The first electron miniband of a GaAs/AlGaAs superlattice with three layers in 10.5 nm

At zero in-plane momentum, an electron's envelope u(z) has H = −(d/dz) p (d/dz) + V, with p = (38.1/m) meV nm² for a relative mass m. These model layers repeat without end:

layer | material | d (nm) | V (meV) | m
1 | Al0.4Ga0.6As | 1.5 | 330 | 0.1
2 | GaAs | 6 | 0 | 0.067
3 | Al0.1Ga0.9As | 3 | 85 | 0.075

Enclose miniband 1 for all Bloch vectors, in meV.

All bounds are rounded outwards (lower ones down, upper ones up). Widths, gaps and percentages come from the printed bounds.

A free (Neumann) cut lets u jump, so it can only lower the levels. A hard (Dirichlet) one forces u = 0, and can only raise them. Neither leaves any dependence on the Bloch vector. Cutting all three interfaces leaves boxes with levels V + p(jπ/d)², from j = 0 if free and j = 1 if hard. Here p ≈ 381, 569, 508 and pπ²/d² ≈ 1671, 156, 557. Rounded outwards, the free levels start 0, 85 and the hard ones 156, 624.

Each level is certified by a count. A layer's solution with end values u and w gives ⟨H − E⟩ = a(u² + w²) − 2buw, where q = √(|E − V|/p), a = pq cot qd and b = pq/sin qd (hyperbolic if E < V). Adding these forms gives an exact Schur complement, a cyclic matrix in which neighbouring interfaces couple by −b (the last by +b if u is antiperiodic). So the levels below E number Σ ⌊qd/π⌋, over layers with E > V, plus that matrix's negative pivots (Wittrick–Williams).

By Floquet theory the bottom of miniband 1 is the first periodic level. At E = 45.1, with p and q unrounded in the later columns:

layer | E − V | q | qd | a | b
1 | −284.9 | 0.8647 | 1.297 | 382.66 | 194.64
2 | 45.1 | 0.2816 | 1.690 | −19.14 | 161.28
3 | −39.9 | 0.2803 | 0.841 | 207.47 | 150.91

From the interface before layer 1, the diagonal is 590.13, 363.52, 188.33 and the corner entry −150.91. These rounded entries have pivots 590, 299, 0.92, of the same signs as the exact ones, so the count is 0 + 0 = 0 and the bottom is above 45.1.

The top of miniband 1 is the first antiperiodic level. At E = 58.9:

layer | E − V | q | qd | a | b
1 | −271.1 | 0.8435 | 1.265 | 376.98 | 197.05
2 | 58.9 | 0.3218 | 1.931 | −68.93 | 195.56
3 | −26.1 | 0.2267 | 0.680 | 194.66 | 156.95

From the interface before layer 1, the diagonal is 571.64, 308.05, 125.73 and the corner entry 156.95. These rounded entries have pivots 572, 240, −0.70, of the same signs as the exact ones, so the count is 0 + 1 = 1 and the top is below 58.9.

Bisecting on the same count gives the levels for each choice of cut:

cut at | bottom ≥ | top ≤ | excess over the last row's width | time
every interface | 0 | 156 | 1044% | –
middle of layer 1 only | 43.1 | 61.1 | 32% | 49 ms on average
middle of layer 2 only | 41 | 143 | 648% | –
middle of layer 3 only | 37.7 | 68.0 | 122% | –
no cut | 45.19 | 58.83 | – | 14 ms

The free cut in layer 1 loses about 2.1 at the bottom. Adding γu² just after it and subtracting γu² just before it changes nothing in the uncut crystal, but makes the bound 44.66 at γ = 53, 45.18 at γ = 110 and 41.05 at γ = 210 meV nm. These γ are chosen from the uncut crystal's edge state, as about half, once and twice its p(du/dz)/u ≈ 105 there.

With no cut, the bottom is also at most 45.20 and the top at least 58.82, so the width lies in [13.62, 13.64]. Miniband 2 starts in [156.21, 156.22], so the gap above lies in [97.38, 97.40].